A moment bootstrap for the Kondo lattice model on the square lattice at n = 1

Spin-½ electrons move on an infinite two-dimensional lattice. Each site i also has a localized spin ½, labelled i′. The bond vectors, in the lattice basis, are (1,0), (0,1). Each site has four bonds.

  H = −Σ_bonds t T_ij + Σ_sites J_K S_i·S_i′,

with T_ij = Σ_σ (c†_iσ c_jσ + h.c.), q_i = n_i − 1 and S_i the spin at i. Here t = 1 and J_K = 4. There is n = 1 electron per site, and e is the ground-state energy per site. Which families of operators raise the lower bound on e most?

Bounds on e are rounded outwards (lower ones down, upper ones up). Gaps and percentages come from the rounded bounds.

For any operators O_a, the matrix ⟨O_a† O_b⟩ is positive semidefinite. The expectation values (moments) of a ground state averaged over the symmetries of H, particle–hole included, obey this. So the least energy of all symmetric moments that do, and that have the given density, is a lower bound, which a sum of squares certifies. Sites are named by position, so 10 is the site at (1,0). The equation of motion
  [c↑(11), H] = −[c↑(01) + c↑(10) + c↑(12) + c↑(21)] + 2(S(11′)·σ c(11))↑
suggests which O to try, with σ the Pauli matrices.

Positive density matrices on single bonds, kept throughout, give e ≥ −4.6147. At that optimum the amplitudes g = ⟨c†_i↑ c_j↑⟩ around the unprimed orbital of a site have Σg² = 4 × 0.396² ≈ 0.627, above Pauli's limit ⟨n↑⟩(1 − ⟨n↑⟩) = 0.500 × 0.500 ≈ 0.250. Operators are taken from windows: those of radius 0 to 2, counted in bonds, around the sites 00 01 10 hold 3, 10 and 21 sites. Taking as O every c_i and c†_i in the largest window gives −4.2247. That optimum has Σg² = 4 × 0.2134² ≈ 0.182. The orbital is empty, spin up, spin down or doubly occupied with probabilities 0.0656, 0.4344, 0.4344 and 0.0656, for which Cauchy–Schwarz allows 0.4344(√0.0656 + √0.0656)² ≈ 0.114, so no state has these moments. Adding b_iσ = (2n_i,−σ − 1)c_iσ and S_i′ c_i gives −3.4159. With windows of radius 0, 1 and 2 this bound is −3.8637, −3.4208 and −3.4159.

Upper bounds come from trial states. Uncorrelated sites, filled at random so as to minimize just the on-site terms, have energy −3. A Fermi sea among frozen local spins (hardly any net spin) gives e ≤ −2.0254. Separate strips holding 4/5 of the bonds, in matrix-product states of bond dimension 120, give e ≤ −3.2666. A gap is the distance from a lower bound to −3.2666, relative to the energy −3 + 3.2666 = 0.2666 gained over the uncorrelated sites.

Each round now tries every remaining family and keeps the best. One-site operators fill the window of radius 2, and the others that of radius 1, which has 12 bonds. Here a pair i, j is a bond; a triple i, j, k is any three connected sites; l is two bonds from i. Adjoints and all spin components are included, and an index may be primed. A ground state also has ⟨[H, O]⟩ = 0, which is tried for number-conserving O of low degree whose equation needs no new moments. Trials above a size limit were skipped. Each entry is the rise of the rounded lower bound, in percent of the distance 0.1493 from −3.4159 to the upper bound, and 0 stands for anything under 0.05.
family | new moments at first | round 1 | round 2 | round 3
{n_i, n_i², S_i S_i′, S_i, c†_i c_j} | 197 | 0 | 0.8 | 0.1
{c_i c_i, c_i c_j} | 35 | 0 | 0 | 0
q_i c_j | 56 | 0 | 1.6 | 0.7
S_i c_j | 214 | 39.5 | kept | kept
c†_i c_j c_j | 56 | 0 | 1.1 | 0.3
S_i S_j | 306 | 0 | 0 | 0
q_i q_j | 13 | 0 | 0 | 0
{c†_i b_j, b†_i b_j} | 156 | 0 | 0 | 0
S_i b_j | 214 | 22.0 | 4.7 | 2.7
q_i q_j c_k | 369 | 0 | 0 | not tried
S_i c_l | 420 | 1.7 | 5.4 | kept
S_i S_l | 626 | 0 | 1.0 | 0
⟨[H, O]⟩ = 0 | 0 | no equations | 0.1 | 0
Once S_i c_j is in, the gain from S_i c_l grows from 1.7% to 5.4%. Once S_i c_j is in, the gain from q_i c_j grows from 0% to 1.6%. Most of what S_i b_j offered in round 1 is also supplied by S_i c_j.

In the ladder each row adds to those above it. The last columns are some uncertified means at one optimum. Sums and limits use their unrounded values.
added | moments | largest matrix | seconds for this solve alone | lower bound | gap | S_i·S_i′ | T_ij | Σg² | its Cauchy–Schwarz limit
bonds only | 25 | 10 | <0.1 | −4.6147 | 506% | −0.362 | 1.583 | 0.627 | 0.225
c_i | 30 | 21 | <0.1 | −4.2247 | 359% | −0.629 | 0.854 | 0.182 | 0.114
{b_i, S_i′ c_i} | 66 | 63 | <0.1 | −3.4159 | 56% | −0.659 | 0.391 | 0.038 | 0.074
S_i c_j | 280 | 111 | 0.4 | −3.3569 | 34% | −0.653 | 0.372 | 0.035 | 0.095
S_i c_l | 889 | 179 | 5 | −3.3488 | 31% | −0.658 | 0.359 | 0.032 | 0.092
S_i b_j | 1531 | 227 | 11 | −3.3447 | 29% | −0.659 | 0.353 | 0.031 | 0.092
A spin with four neighbours has Σ_j S_i·S_j ≥ −1.5. In the row 'bonds only', the unprimed orbital of a site holds a spin with probability 0.657, which allows −0.986, yet the sum is −1.169. The later rows respect this to 0.01 on that orbital.

From the bound −3.3447 after round 3, leaving out {b_i, S_i′ c_i} costs 0.4013; c_i costs 0.0372; S_i c_j costs 0.0327; S_i c_l costs 0.0052; S_i b_j costs 0.0041.

The gap 0.0781 of the best bound splits among the terms of H by the difference of their uncertified means:
term | coefficient per site | mean in the bound | in the best trial state | part of the gap
S_i·S_i′ | 4 | −0.6594 | −0.6845 | −0.100
T_ij | −2 | 0.3535 | 0.2643 | 0.178

Result: −3.3447 ≤ e ≤ −3.2666, a gap of 29%.